CH₃ torsion in 1,2-propanediol: the A–E splitting

The CH₃ group of 1,2-propanediol (SMILES CC(O)CO), with the dihedrals O–C–C–O near 55°, C(also bonded to H, H and O)–C–O–H near 165° and C–C–O–H near 45°, turns about its C–C bond. In cm⁻¹, on 2π-periodic functions,

H = −5.51 d²/dφ² + V, V = 1085(1 − cos 3φ)/2 − (1 − cos 6φ)/2.

V was fitted to MP2/def2-TZVP energies along a relaxed scan, and F = 5.51 comes from the reduced moment of inertia; the rounded numbers define H.

H mixes the waves exp(imφ) only within a class of m modulo 3. Let E_A and E_E be the lowest levels for m ≡ 0 and m ≡ 1, and bound δ = E_E − E_A. All claims are about this model, not about experiment.

Bounds, including derived ones, are rounded outwards (lower ones down, upper ones up). Widths, ratios and the difference of two Ritz values come from the printed numbers.

With c = cos 3φ, V = 541.5 − 542.5c + c² ≥ 0. The positive function exp(bc) has local energy Hψ/ψ = V + 49.59(bc − b²(1 − c²)). At b = 2.2 that is 301.4844 − 433.402c + 241.0156c², least at c = 0.899, so by Barta's inequality both levels are at least 106.64.

In plane waves the diagonal is 5.51m² + 542, and m is coupled to m ± 3 by −271.25 and to m ± 6 by 0.25. For E_E keep the 5 waves m = −5, −2, 1, 4, 7, whose diagonal entries are 679.75, 564.04, 547.51, 630.16, 811.99. The lowest eigenvector of this block is about (0.272, 0.558, 0.633, 0.430, 0.169), and gives E_E ≤ 124.3.

Since V ≥ 0 and E_E ≤ 124.3, on the omitted waves H − E_E is at least the diagonal matrix 5.51m² − 124.3, which is 228.34 at m = −8, 426.7 at m = 10, 542.41 at m = −11 and 806.89 at m = 13, and larger beyond. Eliminating them (a Schur complement) therefore takes at most Σₘ H_am H_mb/(5.51m² − 124.3) from the block, as a matrix in a and b. The corners lose 271.25²/228.34 + 0.25²/542.41 = 322.22 at m = −5 and 271.25²/426.7 + 0.25²/806.89 = 172.43 at m = 7; the off-diagonal entries beside them lose −0.297 and −0.159, and the diagonal loses 0.000274 at m = −2 and 0.000146 at m = 4. With 69.9 subtracted from its diagonal, the lowered block has the positive pivots 287.6, 238.9, 170.2, 128.8, 0.56. So E_E ≥ 69.9.

Keeping more waves of least |m| in each class gives (fewer than 3 do not bound δ, and are left out):

waves | E_A | E_E | δ | width/final δ | time
3 | [−4108, 183] | ≤ 186.8 | no bound | – | 5 ms
5 | [91.4, 122.4] | [69.9, 124.3] | [−53, 33] | 5000000 | 20 ms
7 | [111.9, 113.4] | [111.4, 113.8] | [−2.0, 1.9] | 230000 | 30 ms
9 | [112.593, 112.639] | [112.579, 112.662] | [−0.06, 0.07] | 7500 | 40 ms
11 | [112.60810, 112.60895] | [112.6078, 112.6097] | [−0.0012, 0.0016] | 160 | 60 ms
13 | [112.6083084, 112.6083176] | [112.608322, 112.608346] | [0.4×10⁻⁵, 3.8×10⁻⁵] | 2.0 | 80 ms
15 | [112.608310098, 112.608310162] | [112.60832732, 112.60832750] | [1.715×10⁻⁵, 1.741×10⁻⁵] | 0.015 | 100 ms
17 | [112.60831010795, 112.60831010823] | [112.60832734917, 112.60832735007] | [1.72409×10⁻⁵, 1.72422×10⁻⁵] | 7.5×10⁻⁵ | 200 ms

With 3 waves the omitted floor, 137.75 at |m| = 5, is not above the rounded upper bound 186.8, so E_E has no Schur bound. Barta's bound misses E_A by 6.0, or 350000 times δ, and the Schur bound overtakes it with 7 waves. The two levels' brackets separate with 13 waves. The difference of two Ritz values is no bound: with 11 waves it is 0.00075. For 1,2-propanediol the splitting is 516.86 to 516.91 kHz, 3.13×10⁻⁶ of the free rotor's value 5.51 cm⁻¹.

Changing one thing at a time:

change | waves | E_A | δ | lower end/1.72409×10⁻⁵
CD₃ (F = 2.88) | 23 | [82.059, 82.060] | [1.149×10⁻⁸, 1.150×10⁻⁸] | 0.000666
CT₃ (F = 2.01) | 27 | [68.782, 68.783] | [6.473×10⁻¹¹, 6.474×10⁻¹¹] | 3.75×10⁻⁶
cos 6φ term dropped | 17 | [112.78, 112.79] | [1.71121×10⁻⁵, 1.71135×10⁻⁵] | 0.993
coefficient 1085 lowered to 920 | 17 | [103.40, 103.41] | [6.673×10⁻⁵, 6.674×10⁻⁵] | 3.87
coefficient 1085 raised to 1200 | 19 | [118.61, 118.62] | [7.089×10⁻⁶, 7.090×10⁻⁶] | 0.411

Without the term in cos 6φ H is Mathieu's operator with q = 1085/49.59 ≈ 21.8794. The deep-well formula 297.54·√(2/π)·q^(3/4)·exp(−4√q) gives 1.798×10⁻⁵, which is 1.05 times the certified 1.71121×10⁻⁵.

Gaps and ratios use the printed bounds unless stated. Intermediate decimals and uncertified values are each rounded from full precision. The final splitting is the row with 17 waves.